Proving the ground-state spin of a seven-site cluster with 10 bonds as a hopping varies

The seven sites have one orbital each, and the 10 bonds are 1–2–3–4–5, 1–5, 1–6, 1–7, 2–6, 3–6 and 3–7. The Hamiltonian is H = −t Σ hᵢⱼ + U Σ nᵢ↑nᵢ↓, where hᵢⱼ = Σσ (c†ᵢσ cⱼσ + h.c.) hops along a bond. Here t = −1 and U = 12, so energies are in units of |t|.

Let H(λ) be this Hamiltonian with the hopping on 1–2, 1–6, 2–3 and 3–6 multiplied by λ. E(S) is the finite model's lowest energy with six electrons and total spin S. Which spin is lowest at each point of 0.4 ≤ λ ≤ 1?

Lower bounds are rounded down, intervals where the spin is proved are rounded inwards, and those that contain a crossing outwards. Percentages come from the printed intervals.

Values on a grid prove nothing in between, but each E is a minimum of functions linear in λ, and so is concave. It therefore lies above the chord through any two lower bounds, between their points, and below the straight line ⟨H(λ)⟩ of any one trial state, whose slope is that state's hopping energy on the scaled bonds per unit λ. The lower bounds below come from verified Cholesky factorizations (the numbers of multiplets are 490 for S = 0 and 588 for S = 1; 0.8 s in all), and the lines from the lowest state at each point, rounded upwards.

λ | E(0) ≥ | line above E(0) | E(1) ≥ | line above E(1) | other spins ≥
0.4 | −3.3534 | −3.222 − 0.3281λ | −3.1064 | −2.7894 − 0.7923λ | −2.5120
0.7 | −3.4883 | −3.0884 − 0.5712λ | −3.4645 | −2.3673 − 1.5673λ | −2.9665
0.723 | −3.5017 | −3.0751 − 0.5898λ | −3.5011 | −2.3333 − 1.6151λ | −3.0043
0.8 | −3.5495 | −3.0277 − 0.6521λ | −3.6312 | −2.2238 − 1.7591λ | −3.1333
1 | −3.8898 | −1.7565 − 2.1331λ | −4.0132 | −1.9693 − 2.0437λ | −3.4832

The lines above E(0) from λ = 0.4 and 0.7 meet at λ ≈ 0.54957, at a height of −3.4023. The nearest rival chord, under E(1), is at −3.2849 there and clears both ends too, so S = 0 on that whole interval. Between λ = 0.8 and 0.723, the chord under E(0) minus the line −2.2238 − 1.7591λ above E(1) goes from 0.08158 to −0.0060707, which gives S = 1 from 0.8 down to 0.729. The points were chosen one at a time, each near the middle of a long stretch that was still open. Using every interval's chords and the lines from its two ends, they decide this much:

point added | proved | share of the range left open
0.4 and 1 | S = 0 on (0.4, 0.608); S = 1 on (0.893, 1) | 48%
0.8 | S = 0 on (0.4, 0.676); S = 1 on (0.736, 1) | 10%
0.7 | S = 0 on (0.4, 0.7216); S = 1 on (0.7251, 1) | 0.58%
0.723 | S = 0 on (0.4, 0.72338); S = 1 on (0.72369, 1) | 0.052%

The singlet and the triplet cross somewhere in 0.72338 ≤ λ ≤ 0.72369. At λ = 0.723 their lines' slopes are −0.5898 and −1.6151, so raising λ favours the triplet.